Ranking 4 shapes of H₆⁵⁺

Shape I: Sites 1–6 are fixed in the xy plane at (0,1), (2,1), (3,0), (3,2), (4,3) and (6,3), with x in units of 0.8 and y in units of 0.8√3.
Shape II: Sites 1–6 are fixed in the xy plane at (0,1), (2,1), (3,0), (5,0), (6,1) and (8,1), with x in units of 0.8 and y in units of 0.8√3.
Shape III: Sites 1–6 are fixed in the xy plane at (0,1), (1,0), (2,1), (4,1), (5,0) and (6,1), with x in units of 0.8 and y in units of 0.8√3.
Shape IV: Sites 1–6 are fixed in the xy plane at (0,0), (2,0), (3,1), (5,1), (7,1) and (9,1), with x in units of 0.8 and y in units of 0.8√3.
Each site holds a proton. An electron in ℝ³ has H = −½Δ − Σ Zᵢ/rᵢ in atomic units, Zᵢ being the 6 charges and rᵢ its distances to them. How do I, II, III and IV rank by the ground energy E, and by E + U with the nuclear repulsion U?

Bounds are rounded outwards (lower ones down, upper ones up). Differences and the percentage come from the printed bounds.

First, each one's point group, its repulsion, and the upper bound from an atomic orbital exp(−Zᵢrᵢ) on the best site:
I (Cs): U = 5/1.6 + 4/√7.68 + 1/3.2 + 3/√17.92 + 1/4.8 + 1/√30.72 is in [5.97831, 5.97832]. Site 2 feels the potential 3/1.6 + 1/3.2 + 1/4.23 ≈ 2.42, and gives E ≤ −2.72.
II (C₂v): U = 5/1.6 + 4/√7.68 + 1/3.2 + 2/√17.92 + 2/4.8 + 1/6.4 is in [5.92624, 5.92625]. Site 3 feels the potential 2/1.6 + 2/2.77 + 1/4.23 ≈ 2.21, and gives E ≤ −2.56.
III (C₂v): U = 7/1.6 + 2/√7.68 + 3/3.2 + 2/√17.92 + 1/4.8 is in [6.71497, 6.71498]. Site 3 feels the potential 3/1.6 + 1/2.77 + 1/3.2 ≈ 2.55, and gives E ≤ −2.84.
IV (Cs): U = 5/1.6 + 2/√7.68 + 2/3.2 + 2/√17.92 + 1/4.8 + 2/√33.28 + 1/√53.76 is in [5.63555, 5.63556]. Site 4 feels the potential 2/1.6 + 1/2.77 + 1/3.2 + 1/4.23 ≈ 2.16, and gives E ≤ −2.51.

By Lieb's monotonicity theorem, E can't fall if none of the 15 distances shrinks.
E(II) ≤ E(IV): going from one to the other stretches R₁₅ from 4.8 to 5.77, R₁₆ from 6.4 to 7.33, R₂₅ from 3.2 to 4.23, R₂₆ from 4.8 to 5.77, R₃₅ from 2.77 to 3.2, R₃₆ from 4.23 to 4.8 and 1 more.
E(III) ≤ E(II): going from one to the other stretches R₁₃ from 1.6 to 2.77, R₁₄ from 3.2 to 4.23, R₁₅ from 4.23 to 4.8, R₁₆ from 4.8 to 6.4, R₂₆ from 4.23 to 4.8, R₃₆ from 3.2 to 4.23 and 1 more.

Write E = −k²/2. Relative to −½Δ + k²/2, each k/rᵢ has the eigenvalue 1/n on the nth shell of Sturmians (hydrogen orbitals with exponent k) about its site. Raising these to 1/(N+1) past shell N can only strengthen the attraction, and dropping them only weaken it, so finite matrices enclose E (Birman–Schwinger). The table has these enclosures, and how many of the 6 pairs they order.
N | I | II | III | IV | by E | by E+U | time
2 | [−3.88, −1.82] | [−3.87, −1.81] | [−3.98, −2.05] | [−3.85, −1.70] | 0 | 0 | 0.2 s
4 | [−3.07, −2.60] | [−3.02, −2.53] | [−3.25, −2.87] | [−2.94, −2.35] | 0 | 3 | 0.2 s
6 | [−2.97, −2.86] | [−2.92, −2.79] | [−3.173, −3.096] | [−2.81, −2.63] | 4 | 5 | 0.3 s
8 | [−2.952, −2.920] | [−2.898, −2.862] | [−3.162, −3.138] | [−2.774, −2.721] | 6 | 5 | 1.0 s
10 | [−2.947, −2.932] | [−2.893, −2.876] | [−3.158, −3.146] | [−2.766, −2.743] | 6 | 5 | 4.3 s

N = 10 leaves open I/II in E + U. The ground state is invariant under its point group, and the same shells give a floor ρ under the second invariant level. So an invariant Gaussian trial function with variance σ² has Temple's E ≥ ⟨H⟩ − σ²/(ρ − ⟨H⟩).
I: 492 functions (38 s) give E ≤ ⟨H⟩ ≤ −2.941772 and σ² ≤ 4.14×10⁻⁵; with ρ = −2.58, E(I) ≥ −2.941772 − 4.14×10⁻⁵/0.361772 ≥ −2.94189.
II: 246 functions (25 s) give E ≤ ⟨H⟩ ≤ −2.886736 and σ² ≤ 8.40×10⁻⁵; with ρ = −2.26, E(II) ≥ −2.886736 − 8.40×10⁻⁵/0.626736 ≥ −2.88688.

With the best bounds above, the differences in E are I − III in [0.204, 0.217], II − I in [0.05489, 0.05516] and IV − II in [0.120, 0.144]. So III < I < II < IV. The widest enclosure is 6.1% of the least difference between III and IV, 0.38. The differences in E + U are I − IV in [0.143, 0.167], II − I in [0.00281, 0.00310] and III − II in [0.517, 0.530]. So IV < I < II < III. I beats II although its nuclei repel more.